Particular solutions in a notched heptagon

The vertices are A(0, 0), B(2, 0), C(3, 1), D(4, 3), E(2, 3), F(0, 2) and G(1, 1), anticlockwise. Enclose the lowest eigenvalues of the continuum −∇² with hard walls.

Bounds are rounded outwards (lower ones down, upper ones up), and the relative error ε is rounded up.

In polar coordinates about a corner, with θ = 0 on the next side and continuous across the polygon, write [ν] = J_ν(1.73r) sin νθ. If ν is a multiple of 180°/angle, this vanishes on both adjacent sides. The sum u of the terms below solves −∇²u = 1.73²u exactly, and is fitted to be small on the walls. Every fit starts from an accurate finite-element estimate of the level.

corner | angle | terms | r, θ at (2, 1.6) | value there
A | 45° | −0.78[4] | 2.561, 38.7° | −0.114
B | 135° | 0.78[4/3] − 0.11[8/3] + 0.98[4] | 1.600, 45.0° | 0.303
C | 161.57° | −0.27[1.114] − 0.08[2.228] + 0.23[3.342] | 1.166, 85.6° | −0.167
D | 63.43° | −0.49[2.838] | 2.441, 35.0° | −0.211
E | 153.43° | 0.75[1.173] − 0.53[2.346] − 0.85[3.519] | 1.400, 63.4° | 0.359
F | 71.57° | 0.04[2.515] | 2.040, 33.7° | 0.018
G | 270° | 1.02[2/3] − 0.55[4/3] + 0.07[2] + 0.48[8/3] − 0.16[10/3] | 1.166, 166.0° | 0.803

side | u at its midpoint, corner by corner | proved bound on its size along the side
AB | 0.094 + 0.103 − 0.334 − 0.013 + 0.151 = 0.001 | 0.028
BC | −0.187 − 0.034 + 0.229 + 0.005 + 0.009 = 0.022 | 0.036
CD | −0.112 + 0.152 + 0.240 − 0.003 − 0.265 = 0.012 | 0.048
DE | 0.2147 + 0.0124 + 0.0014 − 0.2279 = 0.0006 | 0.033
EF | 0.2846 − 0.4646 − 0.0622 − 0.0601 + 0.3165 = 0.0142 | 0.020
FG | 0.0742 + 0.2004 + 0.0443 + 0.0524 − 0.3673 = 0.0040 | 0.011
GA | 0.2838 + 0.1391 + 0.1335 − 0.5409 − 0.0135 = 0.0020 | 0.0076

On the disc of radius 1.1 about (2, 1.6), the angular mean of u is 0.991 J₀(1.73r), whose square integrates to 0.991²π×1.1²(J₀² + J₁²), with J₀ = 0.280 and J₁ = 0.581 at the rim. So ‖u‖ ≥ 1.24. Then ε = (wall maximum)√area/‖u‖ ≤ 0.048√7.5/1.24 ≤ 0.11, and Moler–Payne puts a level between 1.73²/(1 ± ε), in [2.69, 3.37]. It is λ₁, since finite elements prove λ₂ ≥ 6.39. Longer sums, with the wavenumber refitted, give:

terms | relative error ε | lower | upper | time
24 | 0.013 | 3.002 | 3.082 | 0.3 s
32 | 0.0020 | 3.035 | 3.048 | 0.4 s
40 | 0.00012 | 3.04155 | 3.04229 | 0.5 s
48 | 3.4×10⁻⁵ | 3.04181 | 3.04203 | 0.6 s

With one corner left out and all 40 terms placed at the others, ε is 0.47 without G (ν = 2/3), 0.029 without E (ν = 1.173), 0.027 without C (ν = 1.114), 0.016 without B (ν = 4/3), 0.00051 without F (ν = 2.515), 0.00019 without D (ν = 2.838) and 0.00012 without A (ν = 4).

Higher levels are enclosed in the same way, and numbered by finite-element bounds on their neighbours.

level | the one before ≤ | the next ≥ | ε, 48 terms | enclosure
2 | 3.05 | 8.07 | 0.00015 | 6.4620 to 6.4640
3 | 6.47 | 10.8 | 3.7×10⁻⁵ | 8.14592 to 8.14653
4 | 8.15 | 12.7 | 0.00016 | 11.0089 to 11.0126